Ground state of a quantum graph with two independent loops and six Dirichlet ends

The wires are AB, AD, BC, BD, BE, DF, DG, EG, FH, FI, IJ, AO, EO, GO, HO, HO, IO of length 1. On each, the Hamiltonian is −d²/dx². At an end marked O, ψ = 0. At the vertices A to J, ψ is continuous and its outgoing slopes add up to zero. Bound the lowest level λ₁.

Bounds are rounded outwards (lower ones down, upper ones up), and the tabulated energies are rounded up. Gaps come from the printed bounds.

The total length is 17, and cutting BC or IJ would isolate a part from O, so rearrangement onto an interval with one free end gives λ₁ ≥ π²/1156 ≥ 0.00853.

The torsion function w solves −w″ = 1. Its vertex values, named after the vertices, obey Σ(own − neighbour's)/ℓ = Σℓ/2, summed over a vertex's wires, of lengths ℓ:

6A − 2B − 2D = 3
−A + 4B − C − D − E = 2
−2B + 2C = 1
−A − B + 4D − F − G = 2
−2B + 6E − 2G = 3
−2D + 6F − 2H − 2I = 3
−2D − 2E + 6G = 3
−2F + 6H = 3
−2F + 6I − 2J = 3
−2I + 2J = 1

So (A, B, C, D, E, F, G, H, I, J) = (208, 271, 305, 251, 184, 210, 179, 104, 173, 207)/68.

wire | ℓ | w, with x from the first end | maximum | ∫w | ∫w²
AB | 1 | 52/17 + 97x/68 − x²/2 | 3.985 at B | 3.6054 | 13.072
AD | 1 | 52/17 + 77x/68 − x²/2 | 3.691 at D | 83/24 | 11.995
BC | 1 | 271/68 + x − x²/2 | 4.485 at C | 4.3186 | 18.673
BD | 1 | 271/68 + 7x/34 − x²/2 | 4.006 at x = 7/34 | 3.9216 | 15.387
BE | 1 | 271/68 − 53x/68 − x²/2 | 3.985 at B | 3.4289 | 11.895
DF | 1 | 251/68 − 7x/68 − x²/2 | 3.691 at D | 3.4730 | 12.094
DG | 1 | 251/68 − 19x/34 − x²/2 | 3.691 at D | 3.2451 | 10.625
EG | 1 | 46/17 + 29x/68 − x²/2 | 2.797 at x = 29/68 | 2.7525 | 7.578
FH | 1 | 105/34 − 18x/17 − x²/2 | 105/34 at F | 2.3922 | 5.926
FI | 1 | 105/34 − 3x/68 − x²/2 | 105/34 at F | 2.8995 | 8.433
IJ | 1 | 173/68 + x − x²/2 | 3.044 at J | 2.8775 | 8.302
AO | 1 | 52/17 − 87x/34 − x²/2 | 52/17 at A | 1.6127 | 3.382
EO | 1 | 46/17 − 75x/34 − x²/2 | 46/17 at E | 1.4363 | 2.674
GO | 1 | 179/68 − 145x/68 − x²/2 | 2.632 at G | 1.3995 | 2.537
HO | 1 | 26/17 − 35x/34 − x²/2 | 26/17 at H | 0.8480 | 0.915
HO | 1 | 26/17 − 35x/34 − x²/2 | 26/17 at H | 0.8480 | 0.915
IO | 1 | 173/68 − 139x/68 − x²/2 | 2.544 at I | 1.3554 | 2.378

For a positive function, the least value of −w″/w is a lower bound (Barta), so λ₁ ≥ 1/max w ≥ 0.2229. As a trial state, w gives λ₁ ≤ ∫w/∫w² ≈ 43.873/136.78, at most 0.3208.

Grounding one more vertex (ψ = 0 there) gives a lowest level of at most λ₂. The new torsion function peaks at 2.668 for A, 2.570 for B, 2.856 for C, 57/26 for D, 2.959 for E, 95/26 for F, 3.376 for G, 4.287 for H, 4.180 for I and 4.342 for J. With D grounded it has A = 23/22, B = 18/11, C = 47/22, E = 15/11, F = 18/13, G = 21/22, H = 25/26, I = 22/13, J = 57/26 and peaks at J, so Barta gives λ₂ ≥ 0.456.

With more digits, the energy of w is 43.8725/136.783 ≈ 0.320745, and its variance is 17/136.783 − 0.320745² ≈ 0.02141. Temple's bound is 0.320745 − 0.02141/(0.456 − 0.320745), so λ₁ ≥ 0.1624, no better than Barta's 0.2229. Each further step solves −v″ = w and replaces w by v. The table gives its energy and variance, and Temple's bound both with λ₂ ≥ 0.456 and with λ₂ ≥ 0.659, which an exact count of levels proves.

step | upper | variance | lower, with 0.456 | with 0.659 | smaller gap/upper | time so far
1 | 0.3208 | 0.02141 | 0.1624 | 0.2574 | 20% | <1 ms
2 | 0.312684 | 0.000515 | 0.3090 | 0.3111 | 0.51% | 2 ms
3 | 0.311807 | 8.24×10⁻⁵ | 0.31123 | 0.31156 | 0.079% | 4 ms
4 | 0.311630 | 1.74×10⁻⁵ | 0.311509 | 0.311579 | 0.016% | 7 ms